Two bosons in a tilted box with a barrier, in one dimension

Two bosons (ħ = m = 1) move in the continuum between hard walls at x = ±3, in the potential v(x) = 0.1x + 4χ[−0.25, 0.25], where χ is 1 on its interval and 0 elsewhere. They have the softened dipolar repulsion w(r) = 0.5/(r² + 0.5625)^(3/2). E is the lowest level, and E′ the second level.

Bounds, including those on w, one-particle levels and Onsager's cost, are rounded outwards (lower ones down, upper ones up). Tabulated gaps come from the printed numbers.

The lowest one-particle levels are:
orbital | free wavenumber | energy to first order in v | certified at least
1 | (1/6)π | 0.137 + 0.663 | 0.348
2 | (1/3)π | 0.548 + 0.015 | 0.652
3 | (1/2)π | 1.234 + 0.633 | 1.755
Dropping w gives E ≥ 2 × 0.348 = 0.696, and w ≥ w(6) ≥ 0.002 raises that to 0.698.

Onsager: w is positive definite, so the two particles with countercharges 0.8 and 0.4 at −1.5 and 1.25 have energy ≥ 0, self-terms included. In place of their repulsion, v gains 0.8w(|x + 1.5|) + 0.4w(|x − 1.25|), at a cost of ½(2 + 0.8² + 0.4²)w(0) + 0.32w(2.75) ≤ 1.667. The new levels give E ≥ 2 × 0.887 − 1.667 = 0.107, worse than dropping w.

A preliminary trial state gives E ≤ 1.01. Bazley's inequality w ≥ P[P(w + c)⁻¹P]⁻¹P − c holds for any projection P and shift c > 0. If P keeps the orbital products with energy under the cutoff 1.01 + c, all others stay at or above 1.01, and a finite matrix gives the bound. For the orbitals (1,1) alone, ⟨w⟩ ≈ 0.581 would become 1/0.6736 − 1 ≈ 0.485 at c = 1. The cutoff 2.01 keeps (1,1), (1,2) and (2,2), where 1/(w + 1) ≈ [[0.674, −0.080, −0.025], [−0.080, 0.918, 0.077], [−0.025, 0.077, 0.678]]. From unrounded entries and orbital energies, H becomes [[1.198, 0.127, 0.041], [0.127, 1.112, −0.121], [0.041, −0.121, 1.796]], which gives 1.001. The final trial state's main configurations in the first eight orbitals have these uncertified weights.
orbitals | energy | in that matrix's lowest state | in the final trial state
(1,2) | 0.348 + 0.652 = 1.000 | 0.6639 | 0.6990
(1,1) | 2 × 0.348 = 0.696 | 0.3127 | 0.2727
(2,2) | 2 × 0.652 = 1.304 | 0.0234 | 0.0258
(1,3) | 0.348 + 1.755 = 2.103 | left out | 0.0013
(3,3) | 2 × 1.755 = 3.510 | left out | 0.0006
(2,3) | 0.652 + 1.755 = 2.407 | left out | 0.0004
all others | – | under 0.0005 | 0.0002

Rayleigh–Ritz gives upper bounds, and gaps are relative to w's effect, 0.311.
c | cutoff | states | lower | upper | gap | time
1 | 2.01 | 3 | 1.001 | 1.013 | 3.9% | 40 ms
3 | 4.01 | 8 | 1.0063 | 1.0078 | 0.48% | 40 ms
10 | 11.01 | 28 | 1.00685 | 1.00702 | 0.055% | 40 ms
30 | 31.01 | 84 | 1.006878 | 1.006973 | 0.031% | 50 ms
At the fixed cutoff 11.01, c = 0.5 gives 1.00623, c = 5 gives 1.00680, c = 10 gives 1.00685 and c = 11 gives only the omitted states' 11.01 − 11 = 0.01. Altogether 1.006878 ≤ E ≤ 1.006973. Even without w, the enclosures of the orbital energies would leave a gap of 8.3×10⁻⁵.

The same method encloses the other states.
state | bound without w | main orbitals and weight | lower | upper | minus E
second level | 1.000 | (1,1), 71% | 1.331457 | 1.331538 | [0.324484, 0.324660]
third level | 1.304 | (2,2), 94% | 1.86014 | 1.86028 | [0.853167, 0.853402]

Other repulsions give:
w | E | E′ − E
0.05/(r² + 0.5625)^(3/2) | [0.75353, 0.75363] | [0.26041, 0.26059]
0.125/(r² + 0.5625)^(3/2) | [0.83247, 0.83258] | [0.20426, 0.20444]
0.25/(r² + 0.5625)^(3/2) | [0.93240, 0.93252] | [0.16744, 0.16761]
0.75/(r² + 0.5625)^(3/2) | [1.03612, 1.03621] | [0.54682, 0.54704]